Quantum free energy of scalar vibrations on a two-dimensional net with coordination 4 and 5 at T = 1/8

The infinite net has sites A, B, C and D in each cell (r₁,r₂). The bonds are A–A(0,1), A–B, A–C(−1,0), B–B(0,1), B–D, B–D(0,−1), C–C(0,1), C–D, C–D(0,−1) and their translates, where a bare letter means cell 0. Each site has one displacement u, with mass 1. Bonds have energy ½κ(u − u′)², with κ = 1 on every bond. With ħ and Boltzmann's constant 1, bound W, the excess of the quantum over the classical free energy per mode.

Bounds are rounded outwards (lower ones down, upper ones up), and the gaps between them come from the printed numbers. The factor by which the site weights grow is rounded up to a multiple of 1/2.

W is the mean of g = T ln(sinh y/y), y = 4√x, over the eigenvalues x = ω² of D, the matrix of force constants. As a sum of T ln(1 + x/ν²) over Matsubara frequencies ν, g(x) has derivatives of alternating sign. The absolute entries of D map the site weights (3, 4, 4, 3) to (26, 37, 37, 28), at most 19/2 times as much, so x ≤ 19/2.

Summing the squares in a row of Dᵏ gives the diagonal of D²ᵏ.
At A, D²: 4² + 4×1² = 20; D⁴: 20² + 2×9² + 2×8² + 4×2² + 6×1² = 712; D⁶: 114² + 2×71² + 2×57² + 4×26² + 2×12² + 4×11² + 4×3² + 6×2² + 6×1² = 33118; D⁸: 712² + 2×543² + 2×406² + 4×252² + 2×112² + 4×92² + 4×51² + 6×30² + 2×16² + 4×12² + 4×4² + 8×3² + 2×2² + 6×1² = 1756316.
At B and C, D²: 5² + 5×1² = 30; D⁴: 30² + 3×9² + 2×8² + 3×2² + 7×1² = 1290; D⁶: 193² + 3×71² + 2×56² + 2×26² + 24² + 14² + 2×13² + 2×11² + 2×10² + 4×3² + 3×2² + 8×1² = 61604.
At D, D²: 4² + 4×1² = 20; D⁴: 20² + 4×8² + 2×2² + 8×1² = 672; D⁶: 112² + 4×56² + 2×22² + 8×11² + 6×2² + 8×1² = 27056; D⁸: 672² + 4×380² + 2×178² + 4×94² + 4×92² + 4×30² + 2×28² + 4×15² + 4×14² + 8×3² + 4×2² + 8×1² = 1168700.

For k = 0, 1, …, the moments mₖ = ⟨xᵏ⟩ begin 1, 9/2, 25, 153, 991, 6657, 91691/2, 321469. The means of (19/2 − x)xᵏ begin 5, 71/4, 169/2, 925/2, 5515/2, 17396.

A Gauss, Radau or Lobatto rule replaces the spectrum by a few weighted nodes with the same moments up to order K, fixing none, one or both ends of x's range as nodes. The others are the roots of a polynomial that is orthogonal under the weight which vanishes at those ends. The rule integrates a Hermite interpolant of g, whose remainder has one sign, so rules with a node at 0 give lower bounds and the others upper bounds.
K = 1: Lobatto gives (10/19) g(0) + (9/19) g(19/2), so W ≥ 0.540.
   Gauss gives g(9/2), so W ≤ 0.707.
K = 2: Radau gives (19/100) g(0) + (81/100) g(50/9), so W ≥ 0.657.
   Radau gives (100/119) g(71/20) + (19/119) g(19/2) ≈ 0.507 + 0.182, so W ≤ 0.689.
K = 3: Lobatto gives 0.1338 g(0) + 0.7867 g(338/71) + 0.07946 g(19/2) ≈ 0 + 0.5770 + 0.0906, so W ≥ 0.667.
   Gauss, from the roots of 19x² − 162x + 254, gives 0.4460 g((81 − √1735)/19) + 0.5540 g((81 + √1735)/19) ≈ 0.185 + 0.495, so W ≤ 0.680.
K = 4: Radau, from the roots of 127x² − 1269x + 2732, gives (393/5464) g(0) + 0.50085 g(3.1390) + 0.427227 g(6.8532) ≈ 0 + 0.27769 + 0.39677, so W ≥ 0.6744.
   Radau, from the roots of 573x² − 4334x + 5702, gives 0.3559 g(1.696) + 0.6118 g(5.868) + 0.03226 g(19/2) ≈ 0.1275 + 0.5143 + 0.0368, so W ≤ 0.6786.
K = 5: Lobatto, from the roots of 2851x² − 26305x + 50940, gives 0.05930 g(0) + 0.438572 g(2.76530) + 0.48804 g(6.4613) + 0.01409 g(19/2) ≈ 0 + 0.22278 + 0.43651 + 0.01607, so W ≥ 0.6753.
   Gauss, from the roots of 131x³ − 1601x² + 5308x − 3904, gives 0.1963 g(1.027) + 0.467654 g(4.07911) + 0.33600 g(7.1155) ≈ 0.04811 + 0.30961 + 0.31959, so W ≤ 0.6774.
K = 6: Radau, from the roots of 3904x³ − 54705x² + 228059x − 266772, gives 0.04056 g(0) + 0.275755 g(1.96919) + 0.40589 g(4.7729) + 0.277798 g(7.27050) ≈ 0 + 0.11012 + 0.29822 + 0.26787, so W ≥ 0.67621.
   Radau, from the roots of 38261x³ − 436052x² + 1311666x − 826278, gives 0.1615902 g(0.8544683) + 0.44206941 g(3.6865206) + 0.39066631 g(6.8557859) + 0.00567408 g(19/2) ≈ 0.03425874 + 0.27343885 + 0.36290138 + 0.00647110, so W ≤ 0.67708.

Gaps are relative to the last row's midpoint, W ≈ 0.677, and some odd K are skipped.
K | W ≥ | W ≤ | gap/W
6 | 0.67621 | 0.67708 | 0.13%
7 | 0.67641 | 0.67686 | 0.066%
8 | 0.67658 | 0.67681 | 0.034%
10 | 0.676673 | 0.676727 | 0.0080%
12 | 0.676693 | 0.676708 | 0.0022%
14 | 0.6766982 | 0.6767025 | 0.00064%
16 | 0.6766997 | 0.6767010 | 0.00019%
17 | 0.67669996 | 0.67670061 | 9.6×10⁻⁵%
These rules and 20 exact moments took 0.1 s. The Wigner–Kirkwood series begins 3/2 − 40/9 + 8704/315 − 1014784/4725 ≈ −190.1, with growing terms. At K = 8, knowing only x ≤ 19 gives W ≤ 0.67684, and having no ceiling W ≤ 0.67686, which multiply the gap by 1.1 and 1.2.

The derivatives of √x and ln x alternate too, so the K = 17 rules put the zero-point energy per mode at 1.01711 ≤ ⟨ω⟩/2 ≤ 1.01764. For the classical free energy T⟨ln(ω/T)⟩ they give only the upper bound 0.3408, since the lower rule has a node at ω = 0.